Two-electron density-matrix bounds for MgSiH₂, (6e, 8o)

The model geometry is Cs, with these bond lengths in Å: Mg–Si 2.56; each Si–H 1.55. Angles: H1–Si–H2 91°, H1–Si–Mg 79°. H is the Coulomb Hamiltonian of 6 electrons in the 8 natural orbitals of a ¹A′ CASSCF/cc-pVDZ solution, with 11 inner orbitals (9 a′, 2 a″) kept full. This finite model is defined by its integrals in double precision, and its lower bounds say nothing about the continuum.

Orbitals (Cs labels; main atomic weights; outer means beyond the valence shells):
1 (a′): σ(Si–H); H 1s 49%, Si 3p 45%
2 (a″): σ(Si–H); H 1s 59%, Si 3p 39%
3 (a′): σ(Mg–Si); Mg 3s 51%, Si 3p 32%
4 (a′): σ*(Mg–Si); Si 3p 57%, Mg 3s 25%
5 (a″): σ*(Si–H); Si 3p 55%, H 1s 39%
6 (a′): σ*(Si–H); H 1s 45%, Si 3p 35%
7 (a′): partly outer
8 (a″): outer

The determinant Φ with occupations |22200000⟩ lies at −489.6259 hartree. E is H's lowest singlet eigenvalue, in millihartree (mEh) from there, and −E will be called the correlation energy. How closely does each positivity condition bound E, and what does it forbid?

Energy bounds are rounded outwards (lower ones down, upper ones up). The gaps and percentages that follow come from the printed numbers, and are rounded down where marked ≥.

⟨H⟩ is linear in the one- and two-electron density matrices (the moments), so its minimum under conditions that every state obeys is a lower bound, here certified in interval arithmetic. The minimizing moments are called the optimum. With annihilators a, occupations n = a†a and their total N, ⟨B†B⟩ ≥ 0 for any linear combination B of monomials aa (D), a†a† (Q) or a†a (G). For aaa (T1) or a†aa (T2), the three-electron terms cancel in ⟨B†B + BB†⟩ ≥ 0. The moments are spin-invariant, and obey the sum rules ⟨X(N − 6)⟩ = ⟨XS_z⟩ = 0 for X = 1 or a†a. So the 6 electrons form 6 singlet and 9 triplet pairs, and the 10 holes 15 and 30. The 583 distinct moments fill blocks of these sizes.
operators | A′ | A″
D, Q, spin 0 | 21 | 15
D, Q, spin 1 | 13 | 15
G, spin 0 | 34 | 30
G, spin 1 | 34 | 30
T1, spin 1/2 | 85 | 83
T1, spin 3/2 | 25 | 31
T2, spin 1/2 | 260 | 252
T2, spin 3/2 | 110 | 114

H couples Φ by V = 83 mEh to a function with occupations |22020000⟩ that lies Δ = 239 above it, so those two alone reach about Δ/2 − √(V² + Δ²/4) = −26. Full CI (606 ¹A′ functions) gives a state Ψ with the leading weights |22200000⟩ 0.888, |22020000⟩ 0.076, |11201100⟩ 0.0087, |20202000⟩ 0.0041, |11200011⟩ 0.0030, |02200200⟩ 0.0027 and occupations 1.970, 1.964, 1.836, 0.162, 0.025, 0.024, 0.011, 0.010. Ψ proves E ≤ −72.6395 and is numerically exact, so a lower bound's gap to that is its own slack. Among cheaper upper bounds, CISD (73 functions) gives −67.9, CISDT (239 functions) gives −68.3 and CISDTQ (464 functions) gives −72.565.

In the ladder, Pauli caps each spin orbital at one electron. An eigenvalue is the least value of a condition's mean square over B with coefficients of norm 1, and the last column has those below −10⁻⁵ of the next two conditions, at each optimum.
conditions | E ≥ | gap | gap over −E | seconds | eigenvalues
D | −1461 | 1388.3605 | 1911% | 0.2 | Q −2.0, G −6.0
D+Pauli | −889 | 816.3605 | 1124% | 0.2 | Q −1.0, G −2.5
DQ | −218.9 | 146.2605 | 201% | 0.4 | G −0.69, T1 −0.17
DG | −80.82 | 8.1805 | 11% | 0.5 | Q −0.036, T1 −0.036
DQG | −79.30 | 6.6605 | 9.2% | 0.4 | T1 −0.0051, T2 −0.0093
DQG+T1 | −76.40 | 3.7605 | 5.2% | 1.1 | T2 −0.0041
DQG+T2 | −72.7759 | 0.1364 | 0.19% | 7.5 | –
DQG+T1+T2 | −72.7759 | 0.1364 | 0.19% | 8.2 | –

D alone lets orbital 2 [σ(Si–H)] hold 2.82 electrons, and Pauli closes 41% of the D gap.

The D+Pauli optimum violates Q, for example on orbitals 1, 2 [σ(Si–H)]. Take B₁ = a†₂↑a†₂↓ and B₂ = a†₁↑a†₁↓.
rounded mean of | Ψ | D+Pauli
B₁†B₁ = (1−n₂↑)(1−n₂↓) = 1 − n₂↑ − n₂↓ + n₂↑n₂↓ | 0.010 | 0.281
B₂†B₂ = (1−n₁↑)(1−n₁↓) = 1 − n₁↑ − n₁↓ + n₁↑n₁↓ | 0.007 | 0.148
B₁†B₂ = a₂↓a₂↑a†₁↑a†₁↓ = a†₁↑a†₁↓a₂↓a₂↑ | 0.007 | −1.113
In the last column the cross term's size exceeds the Cauchy–Schwarz limit √(0.281×0.148) = 0.204. For B = B₁ + B₂, ⟨B†B⟩ = 0.281 + 0.148 − 2×1.113 = −1.797, against 0.031 in Ψ. In all, Q closes 82% of the D+Pauli gap. Imposing this 2×2 block alone gives E ≥ −737, or 23% of the gain from Q. All of Q on these 2 orbitals gives E ≥ −543, or 52% of that gain.

The DQ optimum violates G, for example on orbitals 1 [σ(Si–H)], 3 [σ(Mg–Si)], 4 [σ*(Mg–Si)] and 7 [partly outer]. Take B₁ = a†₄↑a₃↑, B₂ = a†₃↓a₄↓ and B₃ = a†₁↑a₇↑.
rounded mean of | Ψ | DQ
B₁†B₁ = n₃↑(1−n₄↑) = n₃↑ − n₃↑n₄↑ | 0.917 | 0.888
B₂†B₂ = (1−n₃↓)n₄↓ = n₄↓ − n₃↓n₄↓ | 0.080 | 0.100
B₃†B₃ = (1−n₁↑)n₇↑ = n₇↑ − n₁↑n₇↑ | 0.003 | 0.043
B₁†B₂ = a†₃↑a₄↑a†₃↓a₄↓ = a†₃↑a†₃↓a₄↓a₄↑ | −0.267 | −0.301
B₁†B₃ = a†₃↑a₄↑a†₁↑a₇↑ = −a†₁↑a†₃↑a₇↑a₄↑ | −0.019 | −0.193
B₂†B₃ = a†₄↓a₃↓a†₁↑a₇↑ = −a†₁↑a†₄↓a₇↑a₃↓ | 0.007 | −0.011
For B = B₁ + 2B₂ + 2B₃, the last column gives ⟨B†B⟩ = 0.888 + 4×0.100 + 4×0.043 − 4×0.301 − 4×0.193 − 8×0.011 = −0.604, against 0.161 in Ψ. In all, G closes 95% of the DQ gap. Imposing this 3×3 block alone gives E ≥ −211.1, or 5.6% of the gain from G. All of G on these 4 orbitals gives E ≥ −195.1, or 17% of that gain.

The DG optimum violates Q, for example on orbitals 2 [σ(Si–H)], 3 [σ(Mg–Si)] and 4 [σ*(Mg–Si)]. Take B₁ = a†₄↑a†₄↓, B₂ = a†₃↑a†₃↓ and B₃ = a†₂↑a†₂↓.
rounded mean of | Ψ | DG
B₁†B₁ = (1−n₄↑)(1−n₄↓) = 1 − n₄↑ − n₄↓ + n₄↑n₄↓ | 0.916 | 0.916
B₂†B₂ = (1−n₃↑)(1−n₃↓) = 1 − n₃↑ − n₃↓ + n₃↑n₃↓ | 0.079 | 0.082
B₃†B₃ = (1−n₂↑)(1−n₂↓) = 1 − n₂↑ − n₂↓ + n₂↑n₂↓ | 0.010 | 0.012
B₁†B₂ = a₄↓a₄↑a†₃↑a†₃↓ = a†₃↑a†₃↓a₄↓a₄↑ | −0.267 | −0.268
B₁†B₃ = a₄↓a₄↑a†₂↑a†₂↓ = a†₂↑a†₂↓a₄↓a₄↑ | −0.004 | −0.024
B₂†B₃ = a₃↓a₃↑a†₂↑a†₂↓ = a†₂↑a†₂↓a₃↓a₃↑ | 0.002 | −0.013
For B = B₁ + 3B₂ + 2B₃, the last column gives ⟨B†B⟩ = 0.916 + 9×0.082 + 4×0.012 − 6×0.268 − 4×0.024 − 12×0.013 = −0.158, against 0.073 in Ψ. In all, Q closes 19% of the DG gap. Imposing this 3×3 block alone gives E ≥ −80.76, or 3.9% of the gain from Q. All of Q on these 3 orbitals gives E ≥ −80.73, or 5.9% of that gain.

The DQG optimum violates T1, for example on orbitals 3 [σ(Mg–Si)], 4 [σ*(Mg–Si)], 5 [σ*(Si–H)] and 7 [partly outer]. Take B₁ = a₇↓a₇↑a₄↑, B₂ = a₅↓a₅↑a₄↑ and B₃ = a₄↑a₃↓a₃↑ (braces are anticommutators).
rounded mean of | Ψ | DQG
{B₁†, B₁} = n₄↑n₇↑n₇↓ + (1−n₄↑)(1−n₇↑)(1−n₇↓) = 1 − n₄↑ − n₇↑ − n₇↓ + n₄↑n₇↑ + n₄↑n₇↓ + n₇↑n₇↓ | 0.9122 | 0.9121
{B₂†, B₂} = n₄↑n₅↑n₅↓ + (1−n₄↑)(1−n₅↑)(1−n₅↓) | 0.9032 | 0.9041
{B₃†, B₃} = n₃↑n₃↓n₄↑ + (1−n₃↑)(1−n₃↓)(1−n₄↑) | 0.0010 | 0.0024
{B₁†, B₂} = [n₄↑ + (1−n₄↑)]a†₇↑a†₇↓a₅↓a₅↑ = a†₇↑a†₇↓a₅↓a₅↑ | 0.0030 | 0.0049
{B₁†, B₃} = [n₄↑ + (1−n₄↑)]a†₇↑a†₇↓a₃↓a₃↑ = a†₇↑a†₇↓a₃↓a₃↑ | −0.0180 | −0.0489
{B₂†, B₃} = [n₄↑ + (1−n₄↑)]a†₅↑a†₅↓a₃↓a₃↑ = a†₅↑a†₅↓a₃↓a₃↑ | −0.0075 | −0.0308
For B = B₁ + B₂ + 18B₃, the last column gives ⟨B†B + BB†⟩ = 0.9121 + 0.9041 + 324×0.0024 + 2×0.0049 − 36×0.0489 − 36×0.0308 = −0.2656, against 1.2274 in Ψ. In all, T1 closes 44% of the DQG gap. Imposing this 3×3 block alone gives E ≥ −79.27, or 1.0% of the gain from T1. All of T1 on these 4 orbitals gives E ≥ −79.23, or 2.4% of that gain.

The DQG optimum violates T2, for example on orbitals 1, 2 [σ(Si–H)] and 5, 6 [σ*(Si–H)]. Take B₁ = a†₅↓a₆↑a₂↓ and B₂ = a†₆↓a₆↑a₁↓.
rounded mean of | Ψ | DQG
{B₁†, B₁} = n₂↓(1−n₅↓)n₆↑ + (1−n₂↓)n₅↓(1−n₆↑) = n₅↓ − n₂↓n₅↓ + n₂↓n₆↑ − n₅↓n₆↑ | 0.0090 | 0.0105
{B₂†, B₂} = n₁↓n₆↑(1−n₆↓) + (1−n₁↓)(1−n₆↑)n₆↓ | 0.0058 | 0.0017
{B₁†, B₂} = −[n₆↑ + (1−n₆↑)]a†₂↓a†₆↓a₅↓a₁↓ = −a†₂↓a†₆↓a₅↓a₁↓ | −0.0060 | −0.0052
In the last column the cross term's size exceeds the Cauchy–Schwarz limit √(0.0105×0.0017) = 0.0042. For B = B₁ + 2B₂, ⟨B†B + BB†⟩ = 0.0105 + 4×0.0017 − 4×0.0052 = −0.0035, against 0.0082 in Ψ. In all, T2 closes 98% of the DQG gap. Imposing this 2×2 block alone gives E ≥ −79.28, or 0.3% of the gain from T2. All of T2 on these 4 orbitals gives E ≥ −79.13, or 2.6% of that gain.

The DQG+T1 optimum violates T2, for example on orbitals 4 [σ*(Mg–Si)] and 5, 6 [σ*(Si–H)]. Take B₁ = a†₅↓a₆↑a₄↑ and B₂ = a†₆↓a₅↑a₄↑.
rounded mean of | Ψ | DQG+T1
{B₁†, B₁} = n₄↑(1−n₅↓)n₆↑ + (1−n₄↑)n₅↓(1−n₆↑) = n₅↓ − n₄↑n₅↓ + n₄↑n₆↑ − n₅↓n₆↑ | 0.0070 | 0.0068
{B₂†, B₂} = n₄↑n₅↑(1−n₆↓) + (1−n₄↑)(1−n₅↑)n₆↓ | 0.0064 | 0.0044
{B₁†, B₂} = −[n₄↑ + (1−n₄↑)]a†₆↑a†₆↓a₅↓a₅↑ = −a†₆↑a†₆↓a₅↓a₅↑ | −0.0058 | −0.0061
In the last column the cross term's size exceeds the Cauchy–Schwarz limit √(0.0068×0.0044) = 0.0055. For B = B₁ + B₂, ⟨B†B + BB†⟩ = 0.0068 + 0.0044 − 2×0.0061 = −0.0010, against 0.0018 in Ψ. In all, T2 closes 96% of the DQG+T1 gap. Imposing this 2×2 block alone gives E ≥ −76.38, or 0.6% of the gain from T2. All of T2 on these 3 orbitals gives E ≥ −76.38, or 0.6% of that gain.

The optima's moments, here and above, are uncertified. In this selection, n with no arrow counts both spins, and S is an orbital's spin.
rounded mean of | Ψ | DQG+T1+T2 | DQG+T1 | DQG | DQ
n₁ | 1.970 | 1.969 | 1.965 | 1.964 | 1.886
n₂ | 1.964 | 1.964 | 1.961 | 1.962 | 1.838
n₃ | 1.836 | 1.835 | 1.830 | 1.828 | 1.776
n₄ | 0.162 | 0.162 | 0.168 | 0.164 | 0.201
n₅ | 0.025 | 0.025 | 0.027 | 0.028 | 0.062
n₆ | 0.024 | 0.024 | 0.024 | 0.026 | 0.066
n₇ | 0.011 | 0.011 | 0.013 | 0.015 | 0.087
n₈ | 0.010 | 0.010 | 0.012 | 0.013 | 0.085
a†₄↑a†₄↓a₃↓a₃↑ | −0.267 | −0.267 | −0.266 | −0.268 | −0.301
a†₅↑a†₅↓a₂↓a₂↑ | −0.066 | −0.066 | −0.072 | −0.078 | −0.140
a†₆↑a†₆↓a₁↓a₁↑ | −0.054 | −0.055 | −0.065 | −0.076 | −0.114
S₁·S₂ | −0.010 | −0.010 | −0.007 | −0.005 | −0.001
S₅·S₆ | −0.007 | −0.007 | −0.006 | −0.003 | −0.019

So −72.7759 ≤ E ≤ −72.6395. CISD provably holds at least 67.9/79.30 ≥ 85.6% of the correlation energy by DQG, and 67.9/72.7759 ≥ 93.3% by DQG+T1+T2.